Testing whether energies add for a sextic single well

A particle on the line has H = −d²/dx² + V with V = 4x⁶ − x³ − 2x (ħ²/2m = 1). E₀ is its lowest energy. Let e₁ and e₂ be the corresponding energies with V replaced by V₁ = 2x⁶ − 2x and by V₂ = 2x⁶ − x³. Prove or refute the claim E₀ ≥ e₁ + e₂.

Bounds are rounded outwards (lower ones down, upper ones up). Percentages and bounds on e₁ + e₂ come from the rounded numbers as printed.

Adding the two Hamiltonians counts the kinetic energy twice, so the claim is not automatic. For real W(x), integrating ‖ψ′ + Wψ‖² by parts gives H = A†A + U, with A = d/dx + W and U = V + W′ − W². As A†A ≥ 0, H ≥ inf U, and a number lies under U if the difference can be written with no negative term.

For V₁. With W = kx³ + bx + a, U = (2 − k²)x⁶ − 2bkx⁴ − 2akx³ + (3k − b²)x² − (2ab + 2)x + b − a², and inf U is largest near a = −0.447, b = 1.26 and k = 0.937. For W = 5x³/6 + 5x/4 − 1/2,
  W′ = 5x²/2 + 5/4 and W² = 25x⁶/36 + 25x⁴/12 − 5x³/6 + 25x²/16 − 5x/4 + 1/4
  U = 47x⁶/36 − 25x⁴/12 + 5x³/6 + 15x²/16 − 3x/4 + 1
  U − 979/1152 = (x − 1/2)²[(47/36)(x² + x/2 − 3/5)² + (49/360)(x + 67/98)² + 493/7350] + x²/64 ≥ 0
so e₁ ≥ 979/1152 > 0.84.

For V₂. With W = bx³ + ax, U = (2 − b²)x⁶ − 2abx⁴ − x³ + (3b − a²)x² + a, and inf U is largest near a = 1.03 and b = 0.830. For W = 7x³/8 + x,
  W′ = 21x²/8 + 1 and W² = 49x⁶/64 + 7x⁴/4 + x²
  U = 79x⁶/64 − 7x⁴/4 − x³ + 13x²/8 + 1
  U − 1 = 79x⁶/64 − 7x⁴/4 − x³ + 13x²/8 = x²(x − 1)²[(79/64)(x + 1)² + 9/32] + (7/16)x²(x − 1/2)² ≥ 0
so e₂ ≥ 1.

For V. Take ψ = φ = e^(−3(x − 1/4)²/2), so that ψ′/φ = 3/4 − 3x. Averaging over the normalized φ², x is Gaussian with mean 1/4 and variance 1/6, so ⟨x⟩ = 1/4, ⟨x²⟩ = 11/48, ⟨x³⟩ = 9/64 and ⟨x⁶⟩ = 5809/36864. Then
  kinetic = ⟨9x² − 9x/2 + 9/16⟩ = 33/16 − 9/8 + 9/16 = 3/2
  potential = ⟨4x⁶ − x³ − 2x⟩ = 5809/9216 − 9/64 − 1/2 = −95/9216
and E₀ ≤ 3/2 − 95/9216 = 13729/9216 < 1.49.

So E₀ ≤ 1.49 < 1.84 ≤ e₁ + e₂, and the claim is false. Numerically (uncertified) e₁ ≈ 1.098, e₂ ≈ 1.330 and E₀ ≈ 1.311, so the sum is off by 43% of the zero-point energy (2.59).